Band minimum with Raman-type spin–orbit coupling, in a hexagonal lattice with plane group p6

A spin-½ particle in the infinite plane has H = p² + 0.3 p₁σy + 0.05 σz + V, where p₁ and p₂ are the components of −i∇ along ∇x and across it (on the side of ∇y), and

V = −0.5 C₁ + 0.3 C₂
C₁ = cos 2x + cos 2y + cos(2x − 2y)
C₂ = cos(3x − 2y) + cos(2x + y) + cos(x − 3y)

The coordinates are the phases bᵢ·r of the cell's reciprocal basis, so ∇² = ∂x² + ∂x∂y + ∂y², with energies in units of ħ²b₁²/2m. Reciprocal vectors G = (h, j) have integer entries, and |G|² = h² + hj + j². Bound its least energy E₁ over all Bloch vectors. Γ is the point k = 0.

Bounds are rounded outwards (lower ones down, upper ones up), and squared distances are rounded up. Percentages come from the printed numbers.

Term by term V ≥ −(0.5×3 + 0.3×3) = −2.4, and subdividing the cell proves V ≥ v = −1.81. First bound E₀, the least energy of p² + V, whose eigenfunction is positive and so fully symmetric.

function | t = p² | mean square
f₁ = 1 | 0 | 1
f₂ = cos x + cos y + cos(x − y) | 1 | 3/2
f₃ = cos(2x − y) + cos(x − 2y) + cos(x + y) | 3 | 3/2
f₄ = cos 2x + cos 2y + cos(2x − 2y) | 4 | 3/2
f₅ = cos(3x − 2y) + cos(2x + y) + cos(x − 3y) | 7 | 3/2
f₆ = cos 3x + cos 3y + cos(3x − 3y) | 9 | 3/2
f₇ = cos(4x − 2y) + cos(2x − 4y) + cos(2x + 2y) | 12 | 3/2
f₈ = cos(4x − y) + cos(3x − 4y) + cos(x + 3y) | 13 | 3/2
f₉ = cos 4x + cos 4y + cos(4x − 4y) | 16 | 3/2
f₁₀ = cos(5x − 2y) + cos(3x − 5y) + cos(2x + 3y) | 19 | 3/2
f₁₁ = cos(5x − 4y) + cos(4x + y) + cos(x − 5y) | 21 | 3/2

C₁f₁ = f₄
C₂f₁ = f₅
Vf₁ = −0.5 f₄ + 0.3 f₅
C₁f₄ = (3/2) f₁ + f₄ + f₇ + (1/2) f₉
C₂f₄ = (1/2) f₂ + (1/2) f₃ + (1/2) f₆ + (1/2) f₈ + (1/2) f₁₀ + (1/2) f₁₁
Vf₄ = −0.75 f₁ + 0.15 f₂ + 0.15 f₃ − 0.5 f₄ + 0.15 f₆ − 0.5 f₇ + 0.15 f₈ − 0.25 f₉ + 0.15 f₁₀ + 0.15 f₁₁

Orthogonal to f₁ and f₄, p² + V ≥ t + v ≥ 1 − 1.81 = −0.81. So E = −0.816 is a lower bound if the Schur complement of p² + V − E on f₁ and f₄ is nonnegative. Each other function lowers that by at most the product of its couplings over t + v − E, which leaves [[a, b], [b, c]], with
a = 0.816 − 0.135/6.006 ≥ 0.7935
c = 6.474 − 0.03375/0.006 − 0.03375/2.006 − 0.03375/8.006 − 0.375/11.006 − 0.03375/12.006 − 0.09375/15.006 − 0.03375/18.006 − 0.03375/20.006 ≥ 0.7812
b = −0.75
As a > 0 and ac ≥ b², E₀ ≥ −0.816. From above, f₁ + u f₄ has energy (−1.5 u + 5.25 u²)/(1 + 1.5 u²), and u = 0.14 gives E₀ ≤ −0.104. More functions give −0.12566 ≤ E₀ ≤ −0.12565.

Without V the least energy is min [p² − √(0.09 p² + 0.0025)] = −0.05, so E₁ ≥ −1.8600. Multiplying the minimizing spinor plane wave by that eigenfunction gives E₁ ≤ E₀ − 0.05 ≤ −0.1756. Completing squares, H = (p₁ + 0.15σy)² + p₂² − 0.0225 + 0.05σz + V. A gauge field, even a matrix one, can't bring the kinetic energy below that of the spinor's modulus, so this diamagnetic inequality gives E₁ ≥ E₀ − 0.0225 − 0.05 ≥ −0.1982. Or give a share s of p² to the spin terms and the rest to V, and add the two parts' least energies. These rows include the best of s = 0.1, 0.2, …, 0.9:

s | spin part ≥ | lattice part ≥ | E₁ ≥
0.1 | −0.2278 | −0.1415 | −0.3693
0.3 | −0.0834 | −0.1890 | −0.2724
0.5 | −0.0589 | −0.2819 | −0.3408

V's symmetries that keep the two axes, with the spin turned to match, leave 1/2 of the zone, a quadrilateral with corners (2/3, −1/3), (1/3, 1/3), (1/3, −2/3) and (−1/3, 2/3). Keep 218 spinor waves, and use H ≥ p² − 0.3 |p| − 1.86 on the rest, with |p| ≥ |G| − max |k|, in a Schur complement at energy 0.4, to get a lower matrix. Cut the domain into cells, and let μ be the lower matrix's least eigenvalue at k, which is at most the lowest band there. For any point c, μ − |k − c|² is concave in k, so its least value at the corners bounds the whole cell. With rounded entries, eight triangles give E₁ ≥ −0.1925:

corners | μ there | c | squared distance to c | least difference
(1/6, 1/6), (−1/6, 1/3), (−1/3, 2/3) | −0.1359, −0.1008, 0.0236 | (0.07, 0.25) | 0.0083, 0.0433, 0.1683 | −0.1447
(1/6, 1/6), (0, 0), (−1/6, 1/3) | −0.1359, −0.1773, −0.1008 | (0.04, 0.04) | 0.0482, 0.0048, 0.0682 | −0.1841
(1/6, 1/6), (1/3, 1/3), (−1/3, 2/3) | −0.1359, 0.0236, 0.0236 | (0.08, 0.26) | 0.0082, 0.0882, 0.1682 | −0.1446
(1/3, −1/6), (0, 0), (1/6, 1/6) | −0.1359, −0.1773, −0.1359 | (0.08, 0) | 0.0498, 0.0064, 0.0498 | −0.1857
(1/2, −1/2), (1/3, −2/3), (0, 0) | 0.0047, 0.0236, −0.1773 | (0.07, −0.13) | 0.1627, 0.2161, 0.0127 | −0.1925
(2/3, −1/3), (1/3, −1/6), (1/6, 1/6) | 0.0236, −0.1359, −0.1359 | (0.25, 0) | 0.1459, 0.0209, 0.0209 | −0.1568
(2/3, −1/3), (1/3, 1/3), (1/6, 1/6) | 0.0236, 0.0236, −0.1359 | (0.26, 0.08) | 0.1682, 0.0882, 0.0082 | −0.1446
(2/3, −1/3), (1/2, −1/2), (0, 0) | 0.0236, 0.0047, −0.1773 | (0.13, −0.07) | 0.2161, 0.1627, 0.0127 | −0.1925

Ritz's value at Γ gives E₁ ≤ −0.177253. The slack is the distance to the best upper bound, as a share of E₀ − E₁ ≈ 0.0516. Now bisect the worst cell repeatedly, each half keeping its parent's bound if that is better. Here the corner values and distances aren't rounded.

method | E₁ ≥ | slack | time
diamagnetic | −0.1982 | 41% | –
sharing, s = 0.3 | −0.2724 | 184% | –
two triangles | −0.3098 | 257% | 68 ms
eight triangles | −0.1905 | 26% | 0.4 s
30 triangles | −0.17753 | 0.54% | 1.6 s
120 triangles | −0.177255 | 0.0039% | 7.6 s

So −0.177255 ≤ E₁ ≤ −0.177253. The spin terms gain between 1.03 and 1.04 times what they do without V. At other couplings:

spin–orbit terms times | E₀ − E₁ | without V | a near-best k
0.5 | [0.0503, 0.0504] | 0.0500 | (0, 0)
1 | [0.0515, 0.0517] | 0.0500 | (0, 0)
1.5 | [0.0640, 0.0641] | 0.0630 | (0.19, 0)